The first gap of a non-separable two-dimensional optical lattice, without searching the zone

An atom in the infinite continuum has H = −(∂x² + 0.75∂y²) + V, of period 2π in each coordinate, with

V = −2 C₁ − 2 C₂ + C₃ − 3 C₄
C₁ = cos x
C₂ = cos y
C₃ = cos x cos y
C₄ = cos 2y

All quantities are dimensionless, and Eₙ(k) is the nth Bloch level. Bound Δ = min E₂(k) − max E₁(k).

Bounds are rounded outwards (lower ones down, upper ones up). Percentages and bounds on Δ come from the printed numbers.

First compare with separable potentials. For factors in [−1, 1], a product falls short of 1 by at most the sum of their shortfalls, and is at most the mean of their squares. Both bounds are exact at the origin:

−1 + cos x + cos y ≤ C₃ ≤ 1/2 + (1/4) cos 2x + (1/4) cos 2y
V ≥ V₋ = −1 − cos x − cos y − 3 cos 2y
V ≤ V₊ = 0.5 − 2 cos x + 0.25 cos 2x − 2 cos y − 2.75 cos 2y

Their bands are sums of one-dimensional bands, whose edges are periodic or antiperiodic levels. Leaving out the constants:

axis | V₋: band 1 starts above | V₋: band 2 starts above | V₊: band 1 ends below
x | −0.379 | 0.594 | −0.989
y | −1.988 | −0.208 | −2.721

So E₁ ≤ 0.5 − 0.989 − 2.721 = −3.21 and, exciting along x, E₂ ≥ −1 + 0.594 − 1.988 = −2.394. That proves Δ ≥ 0.816.

Next put walls at x, y = ±π. Every Bloch state is allowed by free (Neumann) walls, and every state within hard (Dirichlet) walls obeys any Bloch condition. So at all k, E₂ is at least the second free level N₂, and E₁ at most the first hard level D₁. The box's states separate by parity. Term by term V ≥ −(2×1 + 2×1 + 1×1 + 3×1) = −8, and subdividing the cell proves V ≥ v = −6.01.

The factor cosⁿ(x/2) vanishes on the walls, and has ⟨−∂x²⟩ = n²/(8n − 4) and ⟨cos hx⟩ = n!²/[(n − h)!(n + h)!]. The product with n = 2 and 8 has kinetic energy 1/3 + 4/5, and ⟨C₁⟩ = 2/3, ⟨C₂⟩ = 8/9, ⟨C₃⟩ = 16/27 and ⟨C₄⟩ = 28/45. So D₁ ≤ −3.251, which with the bound from V₋ gives Δ ≥ 0.857.

N₂ is the least of the second all-even free level and the other parities' lowest ones.

In large bases of sines and cosines, Ritz's method and a Schur complement, with V ≥ −6.01 on the omitted functions, give:

walls | first function | its energy | lowest level | second level
free | 1 | 0 | [−3.329, −3.328] | [−1.558, −1.557]
free | sin(y/2) | 1.1875 | [−1.079, −1.078] | –
free | sin(x/2) | 1.25 | [−2.28222, −2.28221] | –
free | sin(x/2) sin(y/2) | 2.6875 | [0.987, 0.988] | –
hard | cos(x/2) cos(y/2) | −1.3125 | [−3.30297, −3.30296] | –

So N₂ ≥ −2.28222, from the sin(x/2) level, D₁ ≤ −3.30296, and Δ ≥ 1.02074. Conversely, E₂ ≤ −2.28221 at k = (1/2, 0) and E₁ ≥ −3.30297 at (1/2, 1/2), so Δ ≤ 1.02076. Reflected in the walls, a box's states are Bloch states, and here the walls lose nothing within the precision. Smaller bases, with at least one function for each level, fall short of that upper bound on Δ as follows.

kinetic energy up to | free functions | N₂ ≥ | D₁ ≤ | Δ ≥ | relative shortfall | time
1 | 7 | −5.38 | −1.31 | −4.07 | 499% | 12 ms
2.5 | 13 | −4.56 | −2.76 | −1.80 | 276% | 26 ms
5 | 24 | −3.03 | −3.19 | 0.16 | 84% | 13 ms
10 | 44 | −2.309 | −3.289 | 0.980 | 4.0% | 11 ms
20 | 82 | −2.2824 | −3.3021 | 1.0197 | 0.10% | 19 ms
40 | 159 | −2.28222 | −3.30296 | 1.02074 | 0.0020% | 44 ms

Moving one pair of walls to 0 and 2π gives N₂ ≥ −3.304 and D₁ ≤ −2.282 for x; N₂ ≥ −3.329 and D₁ ≤ −1.076 for y. Each of these fails to separate the bands.